Weighted clusters for the spin-1/2 Heisenberg model in a field on the J₁–J₂ diamond lattice, J = (1, 1), h = 4

Spins 1/2 sit on the infinite J₁–J₂ diamond lattice. Its 3D cell has two sites (A1, A2), and A2(1,0,0) is A2 shifted by (1,0,0) cells. Each cell's 16 bonds form two symmetry classes:
class 1, J₁ = 1: A1–A2, A1–A2(1,0,0), A1–A2(0,1,0), A1–A2(0,0,−1) (first neighbours, making a connected net)
class 2, J₂ = 1: A1–A1(1,0,0), A1–A1(0,1,0), A1–A1(0,0,1), A1–A1(1,−1,0), A1–A1(1,0,1), A1–A1(0,1,1), A2–A2(1,0,0), A2–A2(0,1,0), A2–A2(0,0,1), A2–A2(1,−1,0), A2–A2(1,0,1), A2–A2(0,1,1) (second neighbours, making separate nets)
H = Σ J Sᵢ·Sⱼ − h Σ Sᶻᵢ counts each bond once, with h = 4 and ħ = 1. Bound the ground-state energy per site, e.

Bounds are rounded outwards (lower ones down, upper ones up), and a tiny safety margin can shift even round values. Unless stated otherwise, gaps and percentages come from the printed numbers.

Let c₁, c₂ be the means of ⟨S·S⟩ over each class and m that of ⟨Sᶻ⟩ over the sites. Then e = 2c₁ + 6c₂ − 4m. Let each bond take the field 0.25 |J| from each end. One bond splits by its total Sᶻ, with levels −0.75, 0.25, 0, 0.5. Term by term, e ≥ −8 × 0.75 = −6.0000.

Any state bounds e from above. These repeat a unit along the given cell vectors, perhaps with commuting or disjoint gates on top, so that interval arithmetic can evaluate them on the infinite lattice.
optimized unit | repeated by | e ≤
22 unentangled spins | (2,−1,2) (1,2,0) (1,−1,−1) | −0.9262
ten spins with 80 commuting gates exp(−iθSᶻSᶻ), one a bond, in local axes | (1,0,0) (1,−1,1) (0,2,3) | −1.0498
one 16-site cluster | (2,0,2) (1,−1,−1) (0,2,0) | −0.9928
one 16-site cluster joined by four 4-site gates | (2,−1,0) (1,0,2) (0,2,0) | −1.0193

For Anderson's cluster bound, spread one cell's total couplings, 4 for c₁, 12 for c₂ and −8 for m, over the matching terms in a cluster, to make an operator W. Averaged over its symmetry copies, ⟨W⟩ = 2e in the ground state, so e ≥ λ/2 for its lowest eigenvalue λ. The weights can be tuned, and other terms added with weights that cancel over equivalent places, since neither changes that average. These are six of 50 clusters tried with tuned weights, each the best trade-off of bound and simplicity in its size range, except V, picked as a weaker contrast:
I, A1 with four of its 16 neighbours: A1, A2, A2(1,0,0), A2(0,1,0), A2(0,0,−1)
II, a triangle with four of its 30 neighbours: A1, A2, A1(0,0,1), A1(−1,0,0), A1(0,−1,0), A1(1,0,1), A1(0,1,1)
III, a triangle with six of its 30 neighbours: A1, A2, A1(0,0,1), A2(0,0,1), A2(0,0,−1), A2(1,0,0), A2(0,1,0), A2(1,0,1), A2(0,1,1)
IV, a triangle with eight of its 30 neighbours and one further site: A1, A2, A1(0,0,1), A2(1,0,0), A2(0,1,0), A2(1,0,1), A2(0,1,1), A2(1,1,1), A2(0,0,1), A2(0,0,−1), A2(1,−1,0), A2(−1,1,0)
V, a class-2 triangle with nine of its 31 neighbours: A1, A1(1,0,0), A1(0,0,−1), A2(1,0,0), A2(0,0,−1), A2(1,0,−1), A2(0,1,0), A2(1,1,0), A2(0,1,−1), A1(1,−1,0), A1(0,−1,−1), A1(1,−1,−1)
VI, a class-2 tetrahedron with ten of its 34 neighbours: A1, A1(1,0,0), A1(0,1,0), A1(0,0,−1), A2, A2(2,0,0), A2(0,2,0), A2(0,0,−2), A2(1,0,0), A2(0,1,0), A2(0,0,−1), A2(1,1,0), A2(1,0,−1), A2(0,1,−1)

The table has certified lower bounds on e, with the number of free weights in brackets. The gap is from a row's best bound to the best trial state's energy, relative to that energy's magnitude, 1.0498.
cluster | sites | bonds by class | equal weights | tuned weights | added pair terms | added three-site terms | gap | seconds
I | 5 | 4+6 | −1.9001 | −1.6501 (1) | none free | none free | 57% | 0.2
II | 7 | 4+11 | −2.0765 | −1.5558 (8) | −1.5534 (18) | −1.5231 (34) | 45% | 0.7
III | 9 | 8+15 | −1.8314 | −1.5128 (10) | −1.5032 (24) | −1.4671 (68) | 40% | 3
IV | 12 | 8+25 | −1.8341 | −1.4292 (15) | −1.4174 (51) | −1.3854 (216)* | 32% | 48
V | 12 | 12+24 | −1.6893 | −1.6495 (4) | −1.6449 (12) | −1.6362 (47) | 56% | 6
VI | 14 | 16+30 | −1.5707 | −1.3856 (5) | −1.3829 (11) | not run | 32% | 9
A * marks a search that stopped early. On VI, tuned weights close 36% of the gap from −1.5707 and added pair terms 0.52%. The 9 sites of III beat the 12 of V by 0.1691.

Number the sites of VI from 1 to 14. Each row's terms share its weight evenly.
for | terms | equal weight | mean in a ground state of that W | tuned weight
c₁ | 1–5, 2–6, 3–7, 4–8 | 1 | 0.097 | 0.61
c₁ | 1–9, 1–10, 1–11, 2–9, 2–12, 2–13, 3–10, 3–12, 3–14, 4–11, 4–13, 4–14 | 3 | −0.044 | 3.39
c₂ | 1–2, 1–3, 1–4, 2–3, 2–4, 3–4 | 2.4 | −0.079 | 0.69
c₂ | 5–9, 5–10, 5–11, 6–9, 6–12, 6–13, 7–10, 7–12, 7–14, 8–11, 8–13, 8–14 | 4.8 | −0.029 | 4.32
c₂ | 9–10, 9–11, 9–12, 9–13, 10–11, 10–12, 10–14, 11–13, 11–14, 12–13, 12–14, 13–14 | 4.8 | −0.222 | 6.99
m | 1, 2, 3, 4 | −16/7 | 0.245 | −1.16
m | 5, 6, 7, 8 | −16/7 | 0.475 | −1.09
m | 9, 10, 11, 12, 13, 14 | −24/7 | 0.020 | −5.75
Equal weights let m be 0.020 on site 9 but 0.475 on the equivalent site 5. Tuning gives these two terms the weights −0.96 and −0.27, and both means become 0.143 in a mixture of the tuned W's lowest states. For total Sᶻ = 0, 1, 2, 3, 4, W's lowest levels are −2.7288, −2.7510, −2.7716, −2.7592, −2.6808, and no other sector goes below the least of them. With these rounded weights, interval Cholesky factorization proves W ≥ −2.7716, so e ≥ −1.3858. The table's −1.3856 comes from a separate certificate, with the weights tuned to seven decimals.

That optimum still tells apart operators that the lattice makes equivalent. Added terms equalize the sets (a) and (b) in turn, each the best of up to four tried, using three of the six further free weights.
set | added terms | mean just before its turn | weight
(a) | Sᶻ₁Sᶻ₂, Sᶻ₁Sᶻ₃, Sᶻ₂Sᶻ₃, Sᶻ₁Sᶻ₄, Sᶻ₂Sᶻ₄, Sᶻ₃Sᶻ₄ | −0.029 | −0.31
(a) | Sᶻ₅Sᶻ₉, Sᶻ₅Sᶻ₁₀, Sᶻ₇Sᶻ₁₂, Sᶻ₈Sᶻ₁₁, Sᶻ₈Sᶻ₁₃, Sᶻ₈Sᶻ₁₄, Sᶻ₆Sᶻ₉, Sᶻ₇Sᶻ₁₀, Sᶻ₅Sᶻ₁₁, Sᶻ₆Sᶻ₁₂, Sᶻ₆Sᶻ₁₃, Sᶻ₇Sᶻ₁₄ | −0.027 | −0.7
(a) | Sᶻ₉Sᶻ₁₂, Sᶻ₉Sᶻ₁₀, Sᶻ₁₀Sᶻ₁₂, Sᶻ₉Sᶻ₁₁, Sᶻ₁₀Sᶻ₁₁, Sᶻ₁₁Sᶻ₁₃, Sᶻ₁₁Sᶻ₁₄, Sᶻ₉Sᶻ₁₃, Sᶻ₁₂Sᶻ₁₃, Sᶻ₁₀Sᶻ₁₄, Sᶻ₁₂Sᶻ₁₄, Sᶻ₁₃Sᶻ₁₄ | −0.022 | 1.01
(b) | Sᶻ₁Sᶻ₅, Sᶻ₂Sᶻ₆, Sᶻ₃Sᶻ₇, Sᶻ₄Sᶻ₈ | −0.025 | −0.17
(b) | Sᶻ₁Sᶻ₉, Sᶻ₁Sᶻ₁₀, Sᶻ₁Sᶻ₁₁, Sᶻ₂Sᶻ₉, Sᶻ₂Sᶻ₁₂, Sᶻ₂Sᶻ₁₃, Sᶻ₃Sᶻ₁₀, Sᶻ₃Sᶻ₁₂, Sᶻ₃Sᶻ₁₄, Sᶻ₄Sᶻ₁₁, Sᶻ₄Sᶻ₁₃, Sᶻ₄Sᶻ₁₄ | −0.005 | 0.17
The eight earlier weights are now 0.69, 3.31, 0.77, 4.63, 6.6, −1.09, −0.99, −5.92. With this rounding, W ≥ −2.7661, so e ≥ −1.3831, a gain of 0.0027. With unrounded weights, the two steps bring 68% and 32% of the gain. The table's −1.3829 comes from a separate certificate, with all eleven free weights tuned to seven decimals.

The best lower bound is the table's entry for VI with added pair terms, whose certificate isn't printed. So −1.3829 ≤ e ≤ −1.0498, which is 0.1236 to 0.4567 below the unentangled state's −0.9262.
uncertified mean | optimum of cluster VI | best trial state | difference × coefficient in e
c₁ | −0.0575 | −0.0069 | 0.1012
c₂ | −0.1161 | −0.0559 | 0.3612
m | 0.1429 | 0.1752 | −0.1292
The last column adds up to 0.3332, which differs from cluster VI's gap of 0.3331 owing to rounding.

Retuning cluster IV, without added terms, at other values of h gives these bounds, beside its uncertified means:
h | e ≥ | c₁ | c₂ | m
1 | −1.1287 | −0.11 | −0.14 | 0.04
2 | −1.1918 | −0.11 | −0.13 | 0.08
3 | −1.2972 | −0.11 | −0.12 | 0.12
5 | −1.5884 | −0.07 | −0.09 | 0.18
6 | −1.7850 | −0.03 | −0.06 | 0.22
8 | −2.3466 | 0.03 | 0.02 | 0.32
Used as a trial state at another h, the original ground state has energy e + (−m)(h − 4), which can't be below that row's bound. Since e ≤ −1.0498, h = 8 gives m ≤ (−2.3466 + 1.0498)/(−4) ≤ 0.325 and h = 1 gives m ≥ (−1.1287 + 1.0498)/3 ≥ −0.027.